An electron in an island with two mirror planes and 12 facets

In nm, the crystal is cut out by z ≥ 0, x ≤ 3, y ≤ 2, z ≤ 2, x + y ≤ 4 and x + z ≤ 4, with their images under sign changes of x and y. Bound the lowest eigenvalue λ of the continuum −∇² with hard walls, and the confinement energy 38.1λ/m meV for an effective mass of m = 0.067 electron masses.

Bounds are rounded outwards (lower ones down, upper ones up). Gaps, percentages and energies in meV come from the printed bounds.

facet | copies | corners | area | distance from (0, 0, 1) | copies×area/distance
z = 0 | 1 | (−3, −1, 0), (−2, −2, 0), (2, −2, 0), (3, −1, 0), (3, 1, 0), (2, 2, 0), (−2, 2, 0), (−3, 1, 0) | 22 | 1 | 22
x = 3 | 2 | (3, −1, 0), (3, 1, 0), (3, 1, 1), (3, −1, 1) | 2 | 3 | 4/3
y = 2 | 2 | (−2, 2, 0), (−2, 2, 2), (2, 2, 2), (2, 2, 0) | 8 | 2 | 8
z = 2 | 1 | (−2, −2, 2), (2, −2, 2), (2, 2, 2), (−2, 2, 2) | 16 | 1 | 16
x + y = 4 | 4 | (3, 1, 0), (2, 2, 0), (2, 2, 2), (3, 1, 1) | 3√2/2 | 2√2 | 3
x + z = 4 | 2 | (3, −1, 1), (3, 1, 1), (2, 2, 2), (2, −2, 2) | 3√2 | 3√2/2 | 4

The volume is 22/3 + 4 + 32/3 + 16/3 + 8 + 6 = 124/3, and a ball of that volume has a lower level (Faber–Krahn), so λ ≥ 2.145. A trial state that is constant on scaled copies of the surface gives λ ≤ π²Σ(area/distance)/(3×volume) ≈ π²×54.333/(3×41.333), at most 4.325.

The section at height z has the area S = 22 for 0 ≤ z ≤ 1 and 24 − 2z² for 1 ≤ z ≤ 2. By Faber–Krahn in the plane it costs at least V = (2.4048255…)²π/S, so the lowest level of −f″ + Vf is a lower bound. With each slab's least V, integrate −f″ + Vf = 3.31f downwards from f(2) = 0:

down to z | largest S | V ≥ | −f′/f
1.9 | 16.78 | 1.08 | 9.93
1.8 | 17.52 | 1.03 | 4.85
1.7 | 18.22 | 0.997 | 3.10
1.6 | 18.88 | 0.962 | 2.18
1.5 | 19.50 | 0.931 | 1.59
1.4 | 20.08 | 0.904 | 1.16
1.3 | 20.62 | 0.881 | 0.822
1.2 | 21.12 | 0.860 | 0.531
1.1 | 21.58 | 0.841 | 0.267
1 | 22.00 | 0.825 | 0.016
0.9 | 22.00 | 0.825 | −0.234
0.8 | 22.00 | 0.825 | −0.496
0.7 | 22.00 | 0.825 | −0.786
0.6 | 22.00 | 0.825 | −1.13
0.5 | 22.00 | 0.825 | −1.55
0.4 | 22.00 | 0.825 | −2.14
0.3 | 22.00 | 0.825 | −3.05
0.2 | 22.00 | 0.825 | −4.76
0.1 | 22.00 | 0.825 | −9.62
0 | 22.00 | 0.825 | −333

With no node, λ ≥ 3.31. Among states even under x → −x and y → −y, Liu's Crouzeix–Raviart bound (10905 faces) puts the first two levels above 3.07 and 5.08. Given the second, Lehmann–Goerisch turns each Ritz upper bound into a lower one, here with polynomials on 72 tetrahedra:

degree | functions | lower | upper | gap/upper | time
2 | 85 | 3.13 | 3.60 | 13% | 20 ms
3 | 297 | 3.4341 | 3.4415 | 0.22% | 50 ms
4 | 718 | 3.4382 | 3.4396 | 0.041% | 0.1 s
6 | 2475 | 3.439095 | 3.439190 | 0.0028% | 0.6 s

With 3.439095 ≤ λ ≤ 3.439190, the energy is 1955.66 to 1955.72 meV, of which Faber–Krahn proves 62% and the slices 96%. The lowest level that is odd under x → −x lies in [4.4846, 4.4880], by the same method, so it is 594.4 to 596.5 meV higher. The lowest level that is odd under y → −y lies in [5.301, 5.316], by the same method, so it is 1058.7 to 1067.4 meV higher.